An electron in a hard sphere with a magnetic field

In atomic units and without spin, H = ½(p + A)², with A = 2(−y, x, 0), in the continuum ball r < 1, with ψ = 0 at its wall. Enclose E, the lowest level with L_z = −1 and even parity in z. Levels are counted within that sector.

Bounds are rounded outwards (lower ones and floors down, upper ones up). Gaps come from the printed numbers.

Split off U = 2(x² + y²), which is at least 0 in the ball. The rest, including 2L_z, separates, and local energies bound its first levels:
level | orbital | at least
1 | 2p | 8.09
2 | 4f | 22.41
3 | 3p | 27.83

Try f = r(1 − r)Y(1, −1), where Y(ℓ, m) are normalized spherical harmonics with Condon–Shortley signs.
  (x² + y²)Y(1, −1) = r²[(4/5)Y(1, −1) − (2√14/35)Y(3, −1)], and ⟨r²⟩ = 5/12.
With ⟨½p²⟩ = 21/2, E ≤ 10.5 − 2 + 2/3 ≤ 9.17, and the variance is 31.89. Temple's bound E ≥ ⟨H⟩ − variance/(ρ − ⟨H⟩) needs a floor ρ under level 2 but above ⟨H⟩, and 22.41 is one.

With ρ = 22.41 as the floor for level 2, the single function f gives E ≥ 9.167 − 31.89/13.24 ≥ 6.7. Two orthogonal functions, each normalized, do better:
function | row of H | row of H² | coefficient
r(1 − r)Y(1, −1) | 9.167, 3.021 | 115.915, 223.844 | 5
r(1 − r)(r − 5/8)Y(1, −1) | 3.021, 31.333 | 223.844, 1518.540 | −1
That mixture has ⟨H⟩ ≈ 230.298/26 ≈ 8.858, ⟨H²⟩ ≈ 2177.975/26 ≈ 83.768 and variance 5.30, so 8.46 ≤ E ≤ 8.86.

Lehmann's lower bound is Temple's for the best mixture. Here it and Ritz's upper bound use polynomials in r, x, y and z that vanish at the wall, and Δ ≈ 14.2 is the distance to level 2.
degree | functions | Lehmann from 22.41 | Ritz | gap/Δ | seconds, given the matrices
2 | 1 | 6.7 | 9.2 | 0.18 | 0.003
3 | 2 | 8.49 | 8.77 | 0.020 | 0.003
4 | 4 | 8.666 | 8.693 | 0.0019 | 0.003
5 | 6 | 8.6870 | 8.6886 | 1.1e-4 | 0.003
6 | 9 | 8.68823 | 8.68839 | 1.1e-5 | 0.003
8 | 16 | 8.68837890 | 8.68837913 | 1.6e-8 | 0.003

The best function has ⟨x² + y²⟩ ≈ 0.293 (f has 0.333), and its largest weights are 0.99985 on Y(1, −1) and 1.5e-4 on Y(3, −1) (uncertified).

Scaling the applied field:
factor | steps in s | level 2's floor before | after | lower | upper
0.1 | 0 | 24.21 | 24.21 | 9.9013 | 9.9014
0.3 | 0 | 23.81 | 23.81 | 9.5492 | 9.5493
0.7 | 0 | 23.01 | 23.01 | 8.9875 | 8.9876
1 | 0 | 22.41 | 22.41 | 8.6883 | 8.6884
1.3 | 0 | 21.81 | 21.81 | 8.4902 | 8.4903